Searching for the best lower bound from a fixed number of operators: 6 electrons in 6 orbitals of [HC≡C···H···CN]⁻ with H1 1.09 Å from C2 and 1.76 Å from C5

The reacting complex [HC≡C···H···CN]⁻, with H1 1.09 Å from C2 and 1.76 Å from C5, in a straight line. It lies along z. Bond lengths in Å: C5–N 1.14. We keep 6 electrons in 6 localized RHF/6-31G orbitals, and freeze the other 22. Filled in the mean field: 1 = sp(C5), 2 = πx(C5–N), 3 = πy(C5–N). Empty: 4 = πx*(C5–N), 5 = πy*(C5–N), 6 = σ*(H1–C2).

Let a_p and b_p remove an up and a down electron from orbital p, and E_pq = a_p†a_q + b_p†b_q. Then H = Σ h_pq E_pq + ½ Σ (pq|rs) (E_pq E_rs − δ_qr E_ps) is defined by these rounded integrals, with h_pq = h_qp and (pq|rs) = (qp|rs) = (rs|pq). Any others are set to zero. That can drop small repulsion integrals, apart from their mean field, which we add to h. With that and the rounding, this H is only a model of the active space. Energies are in millihartree.
h11 = −2359, h22 = −2396, h33 = −2396, h44 = −2101, h55 = −2101, h66 = −619, h16 = 271, h24 = −56, h35 = −56
(11|11) = 616, (11|22) = 384, (11|33) = 384, (11|44) = 459, (11|55) = 459, (11|66) = 382, (22|22) = 517, (22|33) = 475, (22|44) = 516, (22|55) = 479, (22|66) = 224, (33|33) = 517, (33|44) = 479, (33|55) = 516, (33|66) = 224, (44|44) = 553, (44|55) = 510, (44|66) = 258, (55|55) = 553, (55|66) = 258, (66|66) = 700
(12|12) = 28, (13|13) = 28, (14|14) = 59, (15|15) = 59, (16|16) = 44, (23|23) = 21, (24|24) = 151, (25|25) = 15, (26|26) = 2, (34|34) = 15, (35|35) = 151, (36|36) = 2, (45|45) = 22, (46|46) = 5, (56|56) = 5
(11|16) = −77, (11|24) = 117, (11|35) = 117, (22|16) = −52, (22|24) = −52, (22|35) = −45, (33|16) = −52, (33|24) = −45, (33|35) = −52, (44|16) = −68, (44|24) = −10, (44|35) = −11, (55|16) = −68, (55|24) = −11, (55|35) = −10, (66|16) = 62, (66|24) = 56, (66|35) = 56
(12|14) = 39, (12|26) = −7, (12|46) = −11, (13|15) = 39, (13|36) = −7, (13|56) = −11, (14|26) = −10, (14|46) = −16, (15|36) = −10, (15|56) = −16, (16|24) = −23, (16|35) = −23, (23|25) = −4, (23|34) = −4, (23|45) = 19, (24|35) = 121, (25|34) = 15, (26|46) = 3, (36|56) = 3

E₀ is the lowest energy of this finite-basis H for 6 electrons with total spin 0. ⟨H⟩ is linear in the moments γ_pq = ⟨E_pq⟩ and Γ(pq|rs) = ⟨E_pq E_rs⟩ − δ_qr γ_ps, the spin-free one- and two-electron reduced density matrices (RDMs). As H is real, we can take the state to be real, with γ_pq = γ_qp and Γ(pq|rs) = Γ(rs|pq) = Γ(qp|sr). Minimizing ⟨H⟩ over all values of the moments that meet a chosen set of necessary conditions is a semidefinite program, and gives a lower bound (the variational 2-RDM method, or bootstrap).

Our operators are the excitations E_pq, the triplet excitations M_pq = √6 b_p†a_q, the singlet pairs S_pq = b_q a_p + b_p a_q, the triplet pairs T_pq = √6 a_q a_p, the hole pairs S† and T†, and c_p = √2 a_p and c†. The square roots only clear fractions. Averaging a state over all directions of its spin leaves γ and Γ unchanged, so we always do so, for trial states too. Then γ and Γ determine the averages of our operators' products. Normal ordering gives
⟨E_pq†E_rs⟩ = δ_pr γ_qs + Γ(qp|rs)
⟨M_pq†M_rs⟩ = 3δ_pr γ_qs − Γ(qp|rs) − 2Γ(qs|rp)
⟨S_pq†S_rs⟩ = Γ(pr|qs) + Γ(ps|qr)
For holes, add 2δ_pq w_rs + 2δ_rs w_pq − δ_ps w_rq − δ_rq w_ps to each Γ(pq|rs), where w = δ − γ.

The N-representability conditions that we impose are:
- Sum rules, two for the number of electrons and one for the total spin: Σ γ_pp = 6, Σ_r Γ(pq|rr) = 5γ_pq and Σ_r Γ(pr|rq) = −γ_pq.
- Box bounds: 0 ≤ γ_pp ≤ 2, 0 ≤ Γ(pp|qq) ≤ 4, and any other γ is within ±1 and Γ within ±2.
- ⟨A†A⟩ ≥ 0 for each single operator A above.
- The square O†O has ⟨O†O⟩ ≥ 0 for every real combination O of the operators in a chosen basis, so that their moment matrix ⟨A†B⟩ is positive semidefinite. It has a block for each type of operator, and the constant 1 counts as type E. Complete blocks give the P (S, T), Q (S†, T†) and G (E, M) conditions.

This H is small enough to diagonalize, so we do that first. To make a trial state, we take the main kets of the exact lowest state, and optimize and round their amplitudes. This trial state, which we don't normalize, gives an upper bound. In its kets, pq creates the singlet pair a_p†b_q† + a_q†b_p†, and pp creates a_p†b_p†.
ψ = 200|11 22 33⟩ − 26|11 22 55⟩ − 26|11 33 44⟩ − 12|11 24 35⟩ − 10|22 33 44⟩ − 10|22 33 55⟩ + 7|11 44 55⟩ + 5|11 23 45⟩ − 4|22 33 66⟩ − 3|11 22 44⟩ − 3|11 33 55⟩ + 2|11 24 55⟩ + 2|11 35 44⟩ − 2|12 33 46⟩ − 2|13 22 56⟩ − 2|22 35 44⟩ − 2|24 33 55⟩ + |22 44 55⟩ + |33 44 55⟩
Its energy is U ≈ −7915.115, and its correlation energy, counted from its first ket, is 81. The orbitals hold 1.99, 1.94, 1.94, 0.06, 0.06 and 0.00 electrons, each rounded separately. By the gap we mean U minus the lower bound, and by a gain or loss a rise or fall of the lower bound. We also solve with complete blocks beforehand, and use that bound and E₀ to judge our progress and decide when to stop.

We start with the operators that come nearest to annihilating ψ, those whose ⟨A†A⟩ in ψ is under 0.3 times its average over all states with this number and spin:
Block E: all but the constant, E11, E22, E33, E41, E42, E43, E51, E52, E53, E61, E62 and E63
Block M: all but M41, M42, M43, M51, M52, M53, M61, M62 and M63
Block S: all but S11, S12, S13, S22, S23 and S33
Block S†: all but S44†, S45†, S46†, S55†, S56† and S66†
Block T: all but T12, T13 and T23
Block T†: all but T45†, T46† and T56†
Block c: c4, c5, c6
Block c†: c1†, c2†, c3†
The bound is then −9642.

We may add 13 operators, and want the smallest gap. We first choose them greedily. At each step we look for single operators or small groups that would rule out the current minimizer, and shortlist them, mainly by cheap estimates that use ψ. We try each candidate by solving again, and keep the one that raises the bound most per operator. Those that we show or work through are picked afterwards: the winner, and a sample that favours large gains and violations. Choices are made before rounding, and ties or very near ties are broken arbitrarily. Gains, losses and computed bounds follow from the rounded gaps, so a very small gain or loss shows as zero. Moments, matrix entries, weights and other diagnostics are each rounded from unrounded values, so they can disagree in the last digits, or show as zero when small. Numbers are computed in floating point unless they are called proved. Proved bounds are rounded outwards, and the windows between them come from the printed numbers, as do percentages. By the minimizer we mean the optimal moments, taken near their analytic centre if they aren't unique.

The dual solution is a certificate: it writes ⟨H⟩ as the bound plus nonnegative terms, such as weighted squares. A term's slack is its value in ψ, so the slacks add up to the gap and show where the bound, or ψ, falls short. In a tight certificate, an operator's square can therefore have a large weight only if the operator nearly annihilates ψ. A certificate's split into squares isn't unique, so squares that we quote in different places can come from different splits.

Step 1. The gap is 1727. We try 30 candidates, and show 8.
Slack in each block or other part of the certificate, leaving out any that rounds to zero: box bounds 1652, single operators 13, E 26, M 8, S 3, S† 13, T 2, T† 9, c† 1.
(a) The minimizer has Γ(25|34) = −2 (0.07 in ψ; coefficient 30 in ⟨H⟩, counting every term with this moment), Γ(24|35) = −2 (−0.28 in ψ; coefficient 242 in ⟨H⟩), Γ(22|33) = 4, Γ(23|32) = −2, Γ(44|55) = 0 and Γ(45|54) = 0. For O = S45 + 0.8 S23,
⟨O†O⟩ = [Γ(44|55) + Γ(45|54)] + 0.64[Γ(22|33) + Γ(23|32)] + 1.6[Γ(24|35) + Γ(25|34)] = 0.00 + 1.28 − 6.40 = −5.12, against 0.91 in ψ.
Adding S23 would constrain Γ(24|35) and Γ(25|34), whose box-bound terms have slack 416 + 62 = 478. It gains 122.
(b) The minimizer has Γ(14|14) = −2 (−0.10 in ψ; coefficient 59 in ⟨H⟩), Γ(24|24) = −2 (−0.25 in ψ; coefficient 151 in ⟨H⟩), γ11 = 2, γ22 = 2, γ44 = 0, Γ(11|11) = 2, Γ(12|12) = 0, Γ(22|22) = 2 and Γ(44|44) = 0. For O = S11† + S22† + S44†,
⟨O†O⟩ = [4 − 4γ11 + 2Γ(11|11)] + [4 − 4γ22 + 2Γ(22|22)] + [4 − 4γ44 + 2Γ(44|44)] + 4Γ(12|12) + 4Γ(14|14) + 4Γ(24|24) = 0.00 + 0.00 + 4.00 + 0.00 − 8.00 − 8.00 = −12.00, against 2.6 in ψ.
Adding S44† would constrain Γ(24|24), Γ(14|14) and Γ(34|34), whose box-bound terms have slack 264 + 112 + 30 = 406. It gains 417.
(c) The minimizer has Γ(16|24) = 2 (0.02 in ψ; coefficient −46 in ⟨H⟩), γ66 = 0, Γ(16|42) = 0, Γ(16|61) = 0 and Γ(24|42) = 0. For O = E16 − E24 − E42,
⟨O†O⟩ = [γ66 + Γ(16|61)] + [γ44 + Γ(24|42)] + [γ22 + Γ(24|42)] − 2Γ(16|42) − 2Γ(16|24) + 2Γ(24|24) = 0.00 + 0.00 + 2.00 + 0.00 − 4.00 − 4.00 = −6.00, against 1.5 in ψ.
Adding E42 would constrain Γ(24|35), Γ(24|24) and Γ(16|24), whose box-bound terms have slack 416 + 264 + 91 = 771. It gains 769.
Gains from other candidates: E53 → 769; M42 → 421; M53 → 421; S13 → 82; S45† → 123.
We keep E42, which moves an electron from πx(C5–N) to πx*(C5–N).

Step 2. The gap is 958. We try 29 candidates, and show 11.
Terms with most slack, taking at most one from each block: 151(2 + Γ(35|35)) has 264; 59(2 + Γ(14|14)) has 112.
(a) The minimizer has Γ(16|35) = 2 (0.02 in ψ; coefficient −46 in ⟨H⟩), γ33 = 1.85, γ66 = 0.00, Γ(16|61) = 0.00 and Γ(35|53) = 0.14. For O = E16 − 0.6 E53,
⟨O†O⟩ = [γ66 + Γ(16|61)] + 0.36[γ33 + Γ(35|53)] − 1.2Γ(16|35) = 0.00 + 0.72 − 2.40 = −1.68, against 0.68 in ψ.
Adding E53 would constrain Γ(35|35) and Γ(16|35), whose box-bound terms have slack 264 + 91 = 355. It gains 398.
(b) The minimizer has Γ(16|16) = −2 (−0.04 in ψ; coefficient 44 in ⟨H⟩) and Γ(15|36) = 2 (0.02 in ψ; coefficient −20 in ⟨H⟩). For A = M16, B = M35 and C = M61,
⟨A†A⟩ = 3γ66 − 2Γ(11|66) − Γ(16|61) = 0.01
⟨A†B⟩ = −2Γ(13|56) − Γ(16|53) = −0.01, ⟨B†B⟩ = 3γ55 − 2Γ(33|55) − Γ(35|53) = 0.01
⟨A†C⟩ = −3Γ(16|16) = 6, ⟨B†C⟩ = −2Γ(15|36) − Γ(16|35) = −6, ⟨C†C⟩ = 3γ11 − 2Γ(11|66) − Γ(16|61) = 5.97
So O = A − B − C has ⟨O†O⟩ = −18, against 5.8 in ψ.
Adding M61 would constrain Γ(16|35), Γ(16|16), Γ(14|26) and Γ(15|36), whose box-bound terms have slack 91 + 86 + 40 + 40 = 257. It gains 176.
(c) The minimizer has Γ(35|35) = −2 (−0.25 in ψ; coefficient 151 in ⟨H⟩) and Γ(15|36) = 2 (0.02 in ψ; coefficient −20 in ⟨H⟩). For A = M16, B = M35 and C = M53,
⟨A†A⟩ = 3γ66 − 2Γ(11|66) − Γ(16|61) = 0.01
⟨A†B⟩ = −2Γ(13|56) − Γ(16|53) = −0.01, ⟨B†B⟩ = 3γ55 − 2Γ(33|55) − Γ(35|53) = 0.01
⟨A†C⟩ = −2Γ(15|36) − Γ(16|35) = −6, ⟨B†C⟩ = −3Γ(35|35) = 6, ⟨C†C⟩ = 3γ33 − 2Γ(33|55) − Γ(35|53) = 5.13
So O = A − B + C has ⟨O†O⟩ = −19, against 4.2 in ψ.
Adding M53 would constrain Γ(35|35), Γ(16|35), Γ(25|34), Γ(15|36) and Γ(11|35), whose box-bound terms have slack 264 + 91 + 62 + 40 + 2 = 459. It gains 364.
Gains from other candidates: E11, E53 and E61 → 483; E22, E53 and E61 → 483; E61 → 172; M52 → 109; S11 → 294; S23 → 75; S44† → 143; S55† → 385.
We keep E53, which moves an electron from πy(C5–N) to πy*(C5–N).

Step 3. The gap is 560. We try 29 candidates, and show 9.
Slack by part: box bounds 519, E 18, M 9, S 1, S† 10, T† 3.
Terms with most slack: 59(2 + Γ(14|14)) has 112; 59(2 + Γ(15|15)) has 112; 44(2 + Γ(16|16)) has 86.
(a) The minimizer has Γ(15|36) = 2 (0.02 in ψ; coefficient −20 in ⟨H⟩), γ11 = 1.98, γ66 = 0.01, Γ(15|51) = −0.08 and Γ(36|63) = −0.01. For O = E36 − 0.6 E51,
⟨O†O⟩ = [γ66 + Γ(36|63)] + 0.36[γ11 + Γ(15|51)] − 1.2Γ(15|36) = 0.00 + 0.68 − 2.40 = −1.72, against 0.67 in ψ.
Adding E51 would constrain Γ(15|15) and Γ(15|36), whose box-bound terms have slack 112 + 40 = 152. It gains 139.
(b) The minimizer has Γ(16|16) = −2 (−0.04 in ψ; coefficient 44 in ⟨H⟩), Γ(14|14) = −2 (−0.10 in ψ; coefficient 59 in ⟨H⟩), Γ(11|11) = 1.97, Γ(44|44) = 0.01, Γ(46|46) = 0.00 and Γ(66|66) = 0.00. For O = S11 + S44 + S66,
⟨O†O⟩ = 2Γ(11|11) + 2Γ(44|44) + 2Γ(66|66) + 4Γ(14|14) + 4Γ(16|16) + 4Γ(46|46) = 3.94 + 0.02 + 0.00 − 8.00 − 8.00 + 0.00 = −12.04, against 3.5 in ψ.
Adding S11 would constrain Γ(14|14), Γ(15|15) and Γ(16|16), whose box-bound terms have slack 112 + 112 + 86 = 310. It gains 292.
(c) The minimizer has Γ(11|66) = 0.00 and Γ(16|61) = 0.00. For O = M16 − 0.6 M61,
⟨O†O⟩ = [3γ66 − 2Γ(11|66) − Γ(16|61)] + 0.36[3γ11 − 2Γ(11|66) − Γ(16|61)] + 3.6Γ(16|16) = 0.03 + 2.14 − 7.20 = −5.03, against 2.0 in ψ.
Adding M61 would constrain Γ(16|16), Γ(14|26) and Γ(15|36), whose box-bound terms have slack 86 + 40 + 40 = 166. It gains 155.
Gains from other candidates: E41 → 139; M42 → 104; M53 → 104; S11, S22 and S33 → 378; S55† → 150; S66† → 90.
We keep S11, which takes a singlet pair from sp(C5).

Step 4. The gap is 268.3. We try 27 candidates, and show 14.
Slack by part: box bounds 208, E 23, M 4, S 21, S† 10, T† 2.
Terms with most slack: 30(2 + Γ(25|34)) has 62; 20(2 − Γ(14|26)) has 40; 20(2 − Γ(15|36)) has 40.
(a) The minimizer has Γ(25|34) = −2 (0.07 in ψ; coefficient 30 in ⟨H⟩), γ22 = 1.89, γ55 = 0.14, Γ(22|44) = 0.14, Γ(24|35) = −0.27, Γ(24|42) = 0.03, Γ(33|55) = 0.14 and Γ(35|53) = 0.03. For O = M35 − 0.6 M42,
⟨O†O⟩ = [3γ55 − 2Γ(33|55) − Γ(35|53)] + 0.36[3γ22 − 2Γ(22|44) − Γ(24|42)] + 1.2[Γ(24|35) + 2Γ(25|34)] = 0.11 + 1.93 − 5.12 = −3.08, against 2.0 in ψ.
Adding M42 would constrain Γ(25|34) and Γ(14|26), whose box-bound terms have slack 62 + 40 = 102. It gains 101.5.
(b) The minimizer has Γ(14|26) = 2 (0.02 in ψ; coefficient −20 in ⟨H⟩) and Γ(15|36) = 2 (0.02 in ψ; coefficient −20 in ⟨H⟩). For A = M16, B = M42 and C = M53,
⟨A†A⟩ = 3γ66 − 2Γ(11|66) − Γ(16|61) = 0.04
⟨A†B⟩ = −2Γ(14|26) − Γ(16|24) = −4.12, ⟨B†B⟩ = 3γ22 − 2Γ(22|44) − Γ(24|42) = 5.36
⟨A†C⟩ = −2Γ(15|36) − Γ(16|35) = −4.12, ⟨B†C⟩ = −2Γ(23|54) − Γ(24|53) = −0.01, ⟨C†C⟩ = 3γ33 − 2Γ(33|55) − Γ(35|53) = 5.36
So O = A + 0.5B + 0.5C has ⟨O†O⟩ = −5.5, against 2.8 in ψ.
Adding M42 and M53 would constrain Γ(25|34), Γ(14|26) and Γ(15|36), whose box-bound terms have slack 62 + 40 + 40 = 142. They gain 149.6, and separately they gain 101.5 and 101.5.
(c) The minimizer has Γ(22|33) = 3.59, Γ(23|32) = −1.79, Γ(44|55) = 0.07 and Γ(45|54) = −0.05. For O = S45 + 0.7 S23,
⟨O†O⟩ = [Γ(44|55) + Γ(45|54)] + 0.49[Γ(22|33) + Γ(23|32)] + 1.4[Γ(24|35) + Γ(25|34)] = 0.02 + 0.88 − 3.18 = −2.28, against 0.66 in ψ.
Adding S23 would constrain Γ(25|34), whose box-bound term has slack 62. It gains 58.2.
Gains from other candidates: E52 → 84.8; E63 → 37.0; M43 → 66.4; M52 → 66.4; M53 → 101.5; S12 → 37.6; S22 → 43.6; S44† → 47.4; S45† → 58.6; S55† → 47.4; S66† → 8.4.
We keep M42, which moves an electron from πx(C5–N) to πx*(C5–N) and flips its spin. To see why M24 and M42 go together, note that M24|11 33 44⟩ = −M42|11 22 33⟩. These kets have amplitudes −26 and 200 in ψ, so they cancel in M24 − 0.13 M42. Its square averages to 0.0072 in ψ, against 0.11 for M24 alone. The new certificate has M42 in the square of M24 + 0.82 M35 − 0.55 M16 − 0.33 M42 + …, with weight 28, and its cross terms with M42 supply all of the coefficient 30 of Γ(25|34) in ⟨H⟩.

In tables, O combines the new operators, and perhaps some already in the basis, so that its square has a negative average at the minimizer.

Steps 5 to 12, showing only what we keep:
step | gap | add | O | ⟨O†O⟩ | in ψ | gain
5 | 166.8 | M53 | M16 + 0.5 M53 | −2.7 | 1.4 | 48.1
6 | 118.7 | S44† | S33† + 0.6 S44† | −3.4 | 1.4 | 39.6
7 | 79.1 | S55† | S22† + 0.6 S55† | −3.4 | 1.4 | 46.5
8 | 32.6 | S66† | S22† + 0.6 S66† | −3.3 | 1.5 | 8.6
9 | 23.96 | E11, E22 | E35 − 0.5 E22 + 0.4 E11 + 0.2 E42 + 0.1 E53 | −0.076 | 0.061 | 9.45
10 | 14.51 | 1 | E44 + 0.8 E22 − 0.4 E55 − 1.6 | −0.029 | 0.027 | 3.78
11 | 10.73 | E61 | E24 + E35 − 0.9 E16 + 0.3 E42 + 0.3 E53 − 0.1 E61 | −0.014 | 0.022 | 1.54
12 | 9.19 | S22 | S44 + 0.6 S55 + 0.2 S22 | −0.044 | 0.075 | 0.99

With 13 operators added, the bound is −7923.32 and the gap is 8.20.

Later choices can make earlier ones redundant, so we next try swaps. We take out each of the added operators in turn, try up to 20 likely others in its place, and list the best of them. For up to seven rounds we make the best swap, unless it gains very little. After the first round, a table may show only the best swap and a random sample of the others.

Swap 1. The gap is 8.20.
Slack by part: E 4.7, M 1.9, S 0.7, S† 0.5, T 0.1, T† 0.3.
take out | gap without it | put in | gap then
1 | 11.22 | E33 | 8.20
E11 | 13.42 | E33 | 8.20
E22 | 8.21 | M61 | 7.42
E42 | 88.9 | M52 | 72.4
E53 | 89.3 | M43 | 72.3
E61 | 9.81 | M61 | 8.91
M42 | 54.7 | E41 | 15.62
M53 | 55.1 | E51 | 15.93
S11 | 9.88 | M61 | 8.45
S22 | 9.19 | S33 | 8.20
S44† | 48.0 | S33 | 17.86
S55† | 26.13 | M51 | 15.44
S66† | 13.09 | S33 | 8.53
Without E22, the minimizer has Γ(15|36) = 0.09 (0.02 in ψ; coefficient −20 in ⟨H⟩) and Γ(35|53) = 0.022 (0.013 in ψ; coefficient 151 in ⟨H⟩). For A = M35, B = M53, C = M61 and D = M42,
⟨A†A⟩ = 3γ55 − 2Γ(33|55) − Γ(35|53) = 0.1146
⟨A†B⟩ = −3Γ(35|35) = 0.783, ⟨B†B⟩ = 3γ33 − 2Γ(33|55) − Γ(35|53) = 5.72
⟨A†C⟩ = −2Γ(15|36) − Γ(16|35) = −0.216, ⟨B†C⟩ = −2Γ(13|56) − Γ(16|53) = −0.04, ⟨C†C⟩ = 3γ11 − 2Γ(11|66) − Γ(16|61) = 5.95
⟨A†D⟩ = −Γ(24|35) − 2Γ(25|34) = 0.163, ⟨B†D⟩ = −2Γ(23|54) − Γ(24|53) = 0.04, ⟨C†D⟩ = −2Γ(12|46) − Γ(16|42) = −0.04, ⟨D†D⟩ = 3γ22 − 2Γ(22|44) − Γ(24|42) = 5.72
So O = A − 0.14B + 0.04C − 0.03D has ⟨O†O⟩ = −0.0040, against 0.0095 in ψ.
We swap E22 for M61.

Swap 2. The gap is 7.42.
take out | gap without it | put in | gap then
E42 | 88.4 | M52 | 71.8
M42 | 19.36 | E41 | 16.28
M61 | 8.21 | M43 | 7.63
S44† | 47.8 | S33 | 17.70
S66† | 11.86 | S33 | 7.25
Without S66†, the minimizer has Γ(36|36) = −2 (0.00 in ψ; coefficient 2 in ⟨H⟩), Γ(33|33) = 1.91 and Γ(66|66) = 0.00. For O = S66 + 0.6 S33,
⟨O†O⟩ = 2Γ(66|66) + 0.72Γ(33|33) + 2.4Γ(36|36) = 0.00 + 1.38 − 4.80 = −3.42, against 1.4 in ψ.
We swap S66† for S33.

Swap 3. The gap is 7.25.
Terms with most slack: the square of E24 + E35 + 0.57 E11 − 1.17 + … with weight 186 has 2.2; the square of M66 + 0.99 M44 + 0.99 M55 + 0.97 M16 + … with weight 47 has 0.6; the square of S11† − 0.21 S16† + 0.1 S24† + 0.1 S35† + … with weight 194 has 0.5.
take out | gap without it | put in | gap then
1 | 15.91 | E22 | 9.68
E11 | 15.40 | E22 | 11.57
E42 | 88.8 | M52 | 71.8
E53 | 88.8 | M43 | 71.8
E61 | 8.97 | S66† | 8.35
M42 | 18.66 | E41 | 15.70
M53 | 18.66 | E51 | 15.70
M61 | 8.55 | S66† | 7.68
S11 | 9.60 | S66† | 8.10
S22 | 11.86 | S66† | 7.42
S33 | 11.86 | S66† | 7.42
S44† | 17.96 | M41 | 12.49
S55† | 17.96 | M51 | 12.49
These swaps would gain very little, if anything, so we stop.

A greedy search favours the blocks that it has already opened. So for each block that lacks more than 6 operators at the start, we also try filling it first, and using the others only once it stops gaining. In both stages we undo any last steps that gain little per operator. These are the operators picked, with the gap after each:
Block E first: E42 → 958; E53 → 560; E41 → 421; E51 → 288.3; E61 → 208.7; E43 → 128.9; E52 → 96.5; E62 → 92.5; E63 → 88.5; the constant and E11 → 55.0; S44† → 36.1; S55† → 20.82.
Block M first: M42 → 1306; M53 → 985; M43 → 764; M51 → 590; M41 → 420; M52 → 323; M61 → 245.8; M62 → 237.3; M63 → 230.3; E42 → 103.1; E53 → 36.0; S44† → 27.91; S55† → 20.55.
We also try a beam search, with a tighter shortlist. It extends each basis by only its most promising candidates, and keeps the best four such bases of each size, counting those with equal gaps as one. It picks these, with the gap after each: E42 → 958; E53 → 560; S11 → 268.3; M42 → 166.8; S55† → 124.0; S44† → 78.8; M53 → 32.6; S66† → 23.96; E61 → 21.02; the constant → 18.15; E11 → 9.99; S22 → 8.21; M61 → 7.42.

We can also work downwards, by completing blocks and then repeatedly dropping the new operators that the certificate needs least, until few enough are left:
blocks completed | new operators | gap with them all | left after pruning | gap
all | 46 | 5.12 | 1, E22, E33, E42, E53, E61, M42, M53, S11, S33, S44†, S55†, S66† | 8.20

The best choice that we kept is the constant, E11, E42, E53, E61, M42, M53, M61, S11, S22, S33, S44† and S55†, with a gap of 7.25 against the greedy 8.20. It has 11 operators in common with the greedy choice.

Completing every block, which gives all of P, Q and G, would leave a gap of 5.12. Adding the T1 and T2 conditions as well, ⟨O†O + OO†⟩ ≥ 0 for every cubic O, would leave 1.356.

The sum-of-squares certificate for the conditions that we chose, rounded to rational numbers and verified in exact arithmetic, proves E₀ ≥ −7922.37. These are some of its main squares:
weight | operator | slack
248 | E35 + 0.51 E24 + 0.43 E11 − 0.88 + … | 1.8
196 | S11† − 0.22 S16† + 0.1 S24† + 0.1 S35† + … | 0.5
185 | E24 + 0.29 E11 + 0.21 E66 − 0.58 + … | 0.9
134 | M66 + 0.98 M44 + 0.98 M55 + 0.88 M22 + … | 0.5
34 | M16 − 0.66 M24 − 0.66 M35 − 0.15 M22 + … | 0.5
30 | E45 + 0.97 E23 − 0.5 E54 − 0.47 E32 + … | 0.1
Since E35 puts an electron into the nearly full πy(C5–N), it nearly annihilates ψ, and its square averages to only 0.075 there.
Since S11† puts an electron into the nearly full sp(C5), it nearly annihilates ψ, and its square averages to only 0.022 there.
The sum M22 + M44 is √6 times the spin-lowering operator of πx(C5–N) and πx*(C5–N) together, whose spins largely cancel: its square averages to 0.016 in ψ, against 0.067 for M44 alone.

With the trial state, we have proved −7922.37 ≤ E₀ ≤ −7915.11, a window of 7.26, or 9.0% of ψ's correlation energy. Our earlier diagonalization gave E₀ ≈ −7915.76, so the lower bound is off by 6.61 and the upper by 0.65.